Thermal correlation of the spin-½ XY antiferromagnet on the two-leg ladder at T = 3

The infinite two-leg ladder has sites A and B in each cell (x). With a bare letter meaning cell 0, the bonds of type 1 are the translates of A–A(1) and B–B(1); those of type 2 are the translates of A–B. Each site has Pauli matrices X, Y, Z, and H is the sum of XᵢXⱼ + YᵢYⱼ over bonds of type 1 and (1/2) XᵢXⱼ + (1/2) YᵢYⱼ over bonds of type 2. Bound ⟨X₁X₂⟩, where spin 1 is on A and spin 2 is on A(1), in any equilibrium state at temperature T = 3 that has all of H's symmetries.

Bounds are rounded outwards (lower ones down, upper ones up), unless marked "about". Gaps come from the printed numbers.

In equilibrium no local operator a can lower the free energy, which gives the energy–entropy balance ⟨a†[H,a]⟩/T ≥ ⟨a†a⟩ ln(⟨a†a⟩/⟨aa†⟩). The right side is convex, and so at least its tangent (1 + t)⟨a†a⟩ − c⟨aa†⟩ whenever c ≥ eᵗ.

Number the nearby sites 3 = A(−1), 4 = B, 5 = A(2), 6 = B(1). Then [H, X₁] = −2iZ₁Y₂ − 2iZ₁Y₃ − iZ₁Y₄ and [H, Z₁] = −2iY₁X₂ − 2iY₁X₃ + 2iX₁Y₂ + 2iX₁Y₃ − iY₁X₄ + iX₁Y₄, and so on. Symmetry, with complex conjugation, reduces the averages needed below to m₁ = ⟨X₁X₂⟩, m₂ = ⟨Z₁Z₂⟩, m₃ = ⟨X₁X₄⟩, m₄ = ⟨X₂X₃⟩, m₅ = ⟨X₂X₄⟩ and m₆ = ⟨Z₂Z₃⟩. Each inequality is scaled to whole numbers.

For a lower bound:
a = X₂ − X₁ − iY₁Z₂ + iZ₁Y₂ has ⟨a†a⟩ = 4 − 8m₁ − 4m₂, ⟨aa†⟩ = 4 + 4m₂ and ⟨a†[H,a]⟩ = 8 − 32m₁ − 8m₂ − 8m₃ + 16m₄ + 8m₅, and with t = 3/2, c = 9/2 gives 8 + 7m₁ + 19m₂ − 2m₃ + 4m₄ + 2m₅ ≥ 0.
a = Z₂ − iX₁Y₂ + iY₁X₂ − Z₁ has ⟨a†a⟩ = 4 − 8m₁ − 4m₂, ⟨aa†⟩ = 4 + 8m₁ − 4m₂ and ⟨a†[H,a]⟩ = 16 − 48m₁ − 16m₂ − 8m₃ + 16m₄ + 8m₅, and with t = 2, c = 15/2 gives 35 + 102m₁ − 35m₂ − 4m₃ + 8m₄ + 4m₅ ≥ 0.
The positive operator (1 + Z₂Z₃)(1 + Z₁Z₃) gives 1 + 2m₂ + m₆ ≥ 0.
The positive operator (1 − X₂X₃)(1 − Y₂Y₃) gives 1 − 2m₄ − m₆ ≥ 0.
Added with weights 6, 5, 30, 30, these make 283 + 552m₁ − m₂ − 32m₃ + 4m₄ + 32m₅ ≥ 0. As no m exceeds 1 in size, m₁ ≥ −44/69, about −0.638.

For an upper bound:
a = X₁X₂ + Y₁Y₂ + Z₁Z₂ has ⟨a†a⟩ = 3 − 4m₁ − 2m₂, ⟨aa†⟩ = 3 − 4m₁ − 2m₂ and ⟨a†[H,a]⟩ = −16m₁ − 8m₃ + 16m₄ + 8m₅, and with t = 0, c = 1 gives −2m₁ − m₃ + 2m₄ + m₅ ≥ 0.
a = X₂ − X₁ + iY₁Z₂ − iZ₁Y₂ has ⟨a†a⟩ = 4 + 4m₂, ⟨aa†⟩ = 4 − 8m₁ − 4m₂ and ⟨a†[H,a]⟩ = −8 − 16m₁ − 8m₂ − 8m₃, and with t = 0, c = 1 gives −1 − 5m₁ − 4m₂ − m₃ ≥ 0.
a = Z₂ + iX₁Y₂ − iY₁X₂ − Z₁ has ⟨a†a⟩ = 4 + 8m₁ − 4m₂, ⟨aa†⟩ = 4 − 8m₁ − 4m₂ and ⟨a†[H,a]⟩ = −16 − 48m₁ + 16m₂ − 8m₃ − 16m₄ − 8m₅, and with t = 0, c = 1 gives −2 − 12m₁ + 2m₂ − m₃ − 2m₄ − m₅ ≥ 0.
Added with weights 2, 1, 2, these make −5 − 33m₁ − 5m₃ ≥ 0. As no m exceeds 1 in size, m₁ ≤ 0.

Imposing this for every a on k connected sites, at 12 equally spaced t up to ±1.375, with stationarity and positive density matrices on k + 1 sites, is a semidefinite program. Gaps are relative to the size of a 14-site cluster's uncertified −0.30.
k | shapes of k sites | unknown averages | m₁ ≥ | m₁ ≤ | gap | time
1 | 1 | 4 | −1.000 | 0.253 | 418% | 0.3 s
2 | 2 | 8 | −0.660 | −0.120 | 180% | 0.2 s
3 | 2 | 57 | −0.506 | −0.179 | 109% | 1 s
The short lower bound above beats the row k = 2, whose grid lacks its t = 3/2 and 2.

At k = 3, the range is [−0.708, 0.708] without the balance inequalities, [−0.708, −0.166] with only the negative t, [−0.506, −0.147] with only the positive t, and [−0.557, −0.178] with four t up to ±1.125. Leaving out stationarity gives [−0.507, −0.179]. At other temperatures, with the t spaced to suit, it is [−0.093, −0.074] at T = 12, [−0.217, −0.127] at T = 6, [−0.690, −0.190] at T = 3/2 and [−0.707, −0.167] at T = 3/4.